Rydberg blockade on a king's graph with vacancies (13 atoms), at detuning Δ = 4

13 atoms sit on a square grid of spacing 1 (dots are empty):
  1  2  3  4  5
  6  .  7  .  8
  9 10 11 12 13
A radius of 1.6 blockades 22 pairs: 1–2, 1–6, 2–3, 2–6, 2–7, 3–4, 3–7, 4–5, 4–7, 4–8, 5–8, 6–9, 6–10, 7–10, 7–11, 7–12, 8–12, 8–13, 9–10, 10–11, 11–12, 12–13. No such pair may be doubly excited. In units of half the Rabi frequency, H = −Σ σˣᵢ − Δk on the allowed configurations, where k counts excited atoms and Δ = 4. Bound the lowest energy E₀.

Bounds, including those on Hψ/ψ, ⟨k⟩ and the cliques' levels, are rounded outwards (lower ones down, upper ones up). Widths come from the printed bounds.

Keeping the blockade only inside the cliques {1,2,6}, {3}, {4,5}, {7,10,11}, {8,12,13}, {9} enlarges the space, which can only lower the energy. Each clique is then a superatom whose drive grows as √size, with lowest level −(4 + √(16 + 4×3))/2 > −4.646, −(4 + √(16 + 4×2))/2 > −4.45 and −(4 + √(16 + 4×1))/2 > −4.237, so E₀ ≥ −3×4.646 − 4.45 − 2×4.237 = −26.862.

Off-diagonal elements are ≤ 0, so E₀ ≥ min Hψ/ψ for any ψ > 0 (Barta). The N(k) configurations with k excitations leave at most F(k) atoms free to be excited. Take ψ = 2.07ᵏ. Then Hψ/ψ (last column) is lowest for an excited set that leaves the most free:
k | N | such a set | its free atoms | F | −k/2.07 − 4k − 2.07F ≥
0 | 1 | {} | {1…13} | 13 | −26.91
1 | 13 | {1} | {3,4,5,7…13} | 10 | −25.19
2 | 56 | {1,9} | {3,4,5,7,8,11,12,13} | 8 | −25.53
3 | 97 | {1,3,5} | {9…13} | 5 | −23.8
4 | 65 | {1,3,5,9} | {11,12,13} | 3 | −24.15
5 | 15 | {1,3,5,9,11} | {13} | 1 | −24.49
6 | 1 | {1,3,5,9,11,13} | {} | 0 | −26.9
So this ψ gives E₀ ≥ −26.91. From above, ψ = 9.5ᵏ weights the rows by N×90.25ᵏ, mostly k = 5 (14.2%) and k = 6 (85.2%). The unrounded weights give ⟨k⟩ ≥ 5.844, so E₀ ≤ −(4 + 2/9.5)⟨k⟩ ≤ −24.60.

Now let ψ be any function of k. Barta gives E₀ ≥ −25.61 if every ratio r(k) = ψ(k+1)/ψ(k) has F(k)r(k) ≤ 25.61 − 4k − k/r(k−1). Rounding each down:
  r(0) = 25.61/13 → 1.97
  r(1) = (25.61 − 4 − 1/1.97)/10 → 2.1102
  r(2) = (25.61 − 8 − 2/2.1102)/8 → 2.0827
  r(3) = (25.61 − 12 − 3/2.0827)/5 → 2.4339
  r(4) = (25.61 − 16 − 4/2.4339)/3 → 2.6555
  r(5) = (25.61 − 20 − 5/2.6555)/1 → 3.7271
and finally 25.61 − 24 − 6/3.7271 ≈ 0.00017 ≥ 0. This is a tridiagonal eigenproblem with squared off-diagonals (k+1)F(k) = 13, 20, 24, 20, 15, 6. Rayleigh's upper bound replaces F(k) by its mean (k+1)N(k+1)/N(k), giving 13, 2²×56/13 ≈ 17.2, 3²×97/56 ≈ 15.6, 4²×65/97 ≈ 10.7, 5²×15/65 ≈ 5.77, 6²×1/15 ≈ 2.40.

Or each excited atom brings its own factor:
atoms | neighbours | factor | true occupation ≈
1, 5, 9, 13 | 1: {2,6} | 3.87 | 0.95
3, 11 | 3: {2,4,7} | 3.87 | 0.95
2, 4, 10, 12 | 2: {1,3,6,7} | 0.42 | 0.0002
6, 8 | 6: {1,2,9,10} | 0.22 | 0.0001
7 | 7: {2,3,4,10,11,12} | 0.22 | 0.0002
Of the 248 configurations, none is worse than the first of these three:
  {6,7,8} excited, none free: −12 − 3/0.22 ≥ −25.637
  {3,6,8,11} excited, none free: −16 − 2/3.87 − 2/0.22 ≥ −25.608
  {1,7,8,9} excited, none free: −16 − 2/3.87 − 2/0.22 ≥ −25.608
So E₀ ≥ −25.637, against −26.91 with one factor.

Barta's and Rayleigh's bounds, each optimized separately, with parameters counted after symmetry and widths relative to the 1.42093 that driving provably gains below −24:
  ψ(k), from the two tridiagonal eigenvalues (6 parameters): [−25.6099, −24.6200], 70%
  a factor per excited atom (5 parameters): [−25.5510, −25.4208], 9.2%
  × a function of k (10 parameters): [−25.4345, −25.4208], 0.96%
  × a factor per free atom (14 parameters): [−25.42139, −25.42093], 0.032%
  × pair factors at distance 2 in the blockade graph (22 parameters): [−25.42114, −25.42093], 0.015%
  eigenvector (all 248 configurations): [−25.42094, −25.42093]

Eigenvectors also give E₀ ≥ −24.006 at Δ = 3.75 and −26.8448 at 4.25. By concavity in Δ, the ground state's ⟨k⟩ lies between 4(25.42093 − 24.006) = 5.65972 and 4(26.8448 − 25.42093) = 5.69548. So a measurement finds the one maximum independent set with probability ≥ ⟨k⟩ − 5 ≥ 0.65972 (numerically 0.72).